Bounds on the spin states of a ligand-centred triangle of ions of spin 1, 1/2 and 1/2, with an extra electron

The cluster has six orbitals and nine electrons, with model parameters in eV:
- ion A: orbitals d₁ and d₂ at ε = −4.4; U = 4, J = 0.8
- ions B and C: orbital d₁ at ε = −2; U = 4
- ligand L: orbitals x and y at ε = 0; no interaction
Each atom has Σ εᵢnᵢ + U Σ nᵢ↑nᵢ↓, plus Kanamori's (U − 5J/2)nᵢnⱼ − 2J Sᵢ·Sⱼ + J(c†ᵢ↑c†ᵢ↓cⱼ↓cⱼ↑ + h.c.) for each pair of its orbitals. The hopping −t Σσ (c†ᵢσ cⱼσ + h.c.) has t = 0.6 for A(d₁)–L(x); t = −0.3 for B(d₁)–L(x) and C(d₁)–L(x); t = 0.52 for B(d₁)–L(y); t = −0.52 for C(d₁)–L(y).

E(S) is this finite model's lowest energy with total spin S, measured from −9.2 eV, the rounded minimum without hopping. Which spin is lowest, and how much of the Hilbert space does a proof need?

Bounds are rounded outwards (lower ones down, upper ones up, after a tiny safety margin that can shift even round values). Differences and percentages come from the printed numbers.

Write n(s) for an atom with n electrons and spin s. The atomic multiplets used below are
- A: 1(1/2) at −4.4; 2(1) at −7.2; 2(0) at −5.6 and −4; 3(1/2) at −5.2; 4(0) at −1.6
- B and C: 0(0) at 0; 1(1/2) at −2; 2(0) at 0
- L: 0 for any filling

Sort the states of spin S into classes by the multiplet on each atom, merging classes that differ by a symmetry of the bond pattern. If a state's parts have lengths xₖ, then ⟨H⟩ ≥ Σ fₖxₖ² − 2Σ τₖₗxₖxₗ, where fₖ is class k's atomic energy and τₖₗ, for l < k, is the norm of the hopping between two classes. So this comparison matrix's lowest eigenvalue bounds E(S) from below. H also conserves the parity of the electron count in each of {A(d₁), B(d₁), C(d₁), L(x), L(y)} and A(d₂), so each parity sector can have its own matrix, and E(S) is at least the least of their bounds. Numerically a lowest state lies in (odd, even) for S = 1/2 and (even, odd) for S = 3/2. There the matrix has 16 classes for S = 1/2 and five classes for S = 3/2.

class | A B C L | f | τ to earlier rows, S = 1/2 | τ to earlier rows, S = 3/2 | x² at the bound, S = 3/2 | true weight
1 | 2(1) 2(0) 1(1/2) 4(0) | 0 | no such state | – | 0.472 | 0.543
2 | 3(1/2) 1(1/2) 1(1/2) 4(0) | 0 | – | – | 0.324 | 0.272
3 | 2(0) 2(0) 1(1/2) 4(0) | 1.6 | – | no such state | – | –
4 | 2(1) 2(0) 2(0) 3(1/2) | 2 | no such state | 0.735 to 1 | 0.048 | 0.059
5 | 3(1/2) 2(0) 1(1/2) 3(1/2) | 2 | 0.849 to 2, 0.600 to 3 | 0.600 to 1, 0.849 to 2 | 0.146 | 0.117
6 | 2(0) 2(0) 1(1/2) 4(0) | 3.2 | 0.600 to 5 | no such state | – | –
7 | 2(0) 2(0) 2(0) 3(1/2) | 3.6 | 0.735 to 3 | no such state | – | –
8 | 4(0) 1(1/2) 1(1/2) 3(1/2) | 3.6 | 0.600 to 2 | no such state | – | –
9 | 3(1/2) 2(0) 0(0) 4(0) | 4 | 0.849 to 5 | no such state | – | –
10 | 3(1/2) 2(0) 2(0) 2(0) | 4 | 1.04 to 5, 0.424 to 7 | no such state | – | –
11 | 3(1/2) 2(0) 2(0) 2(1) | 4 | 0.849 to 5, 0.520 to 7 | 0.600 to 4, 0.849 to 5 | 0.010 | 0.009
12 | 1(1/2) 2(0) 2(0) 4(0) | 4.8 | 0.424 to 7 | no such state | – | –
13 | 2(0) 2(0) 2(0) 3(1/2) | 5.2 | 0.735 to 6, 0.424 to 10, 0.520 to 11, 0.424 to 12 | no such state | – | –
14 | 4(0) 1(1/2) 0(0) 4(0) | 5.6 | 0.949 to 8 | no such state | – | –
15 | 4(0) 2(0) 1(1/2) 2(0) | 5.6 | 0.849 to 5, 0.985 to 8 | no such state | – | –
16 | 4(0) 2(0) 1(1/2) 2(1) | 5.6 | 0.600 to 5, 0.671 to 8 | no such state | – | –
17 | 4(0) 2(0) 0(0) 3(1/2) | 7.6 | 0.600 to 9, 0.600 to 14, 0.600 to 15, 0.735 to 16 | no such state | – | –
18 | 4(0) 2(0) 2(0) 1(1/2) | 7.6 | 0.600 to 10, 0.735 to 11, 0.794 to 15, 0.901 to 16 | no such state | – | –

With their entries unrounded, the matrices' lowest eigenvalues are at least −0.609 and −0.569. Next, keep all states below a cut in f. Alone they give an upper bound. Keeping their coupling to the rest, whose own block is replaced by floors from its comparison matrix, gives a lower bound. For S = 3/2 the cuts keep 4, 14 and 20 of 20 states. The last row is a verified diagonalization, and the others took 0.2 s in all.

method | E(1/2) | E(3/2)
classes by charge alone | ≥ −0.838 | ≥ −0.615
classes by multiplet | ≥ −0.826 | ≥ −0.615
classes by multiplet and parity | ≥ −0.703 | ≥ −0.569
cut at 1 eV | [−0.703, 0.001] | [−0.521, 0.001]
cut at 3 eV | [−0.470, −0.403] | [−0.483, −0.442]
cut at 6 eV | [−0.444, −0.441] | [−0.483, −0.482]
all states | [−0.4438, −0.4437] | [−0.4823, −0.4822]

For S = 3/2 the multiplet bound in the sector shown misses the last row's upper end by 0.0868 eV, or 18% of |E(3/2)|, which measures the gain from hopping. Making the true state's couplings between classes all negative changes nothing, so the slack comes from its parts not attaining the norms and floors. The ground state is a quartet, and the doublet is 38.4 to 38.6 meV higher. Given its upper bound, the rows down to the cut at 3 eV already exclude the other spin shown. Comparing the bounds by multiplet and parity with each other would wrongly favour S = 1/2.

With every hopping scaled, the bound by multiplet and parity and a numerical eigenvector give these brackets.

factor | E(1/2) | E(3/2) | width/|E(3/2)|
0.25 | [−0.042, −0.029] | [−0.0411, −0.0334] | 23%
0.5 | [−0.171, −0.117] | [−0.159, −0.130] | 22%
1.5 | [−1.541, −0.960] | [−1.126, −0.977] | 15%
2 | [−2.730, −1.651] | [−1.761, −1.556] | 13%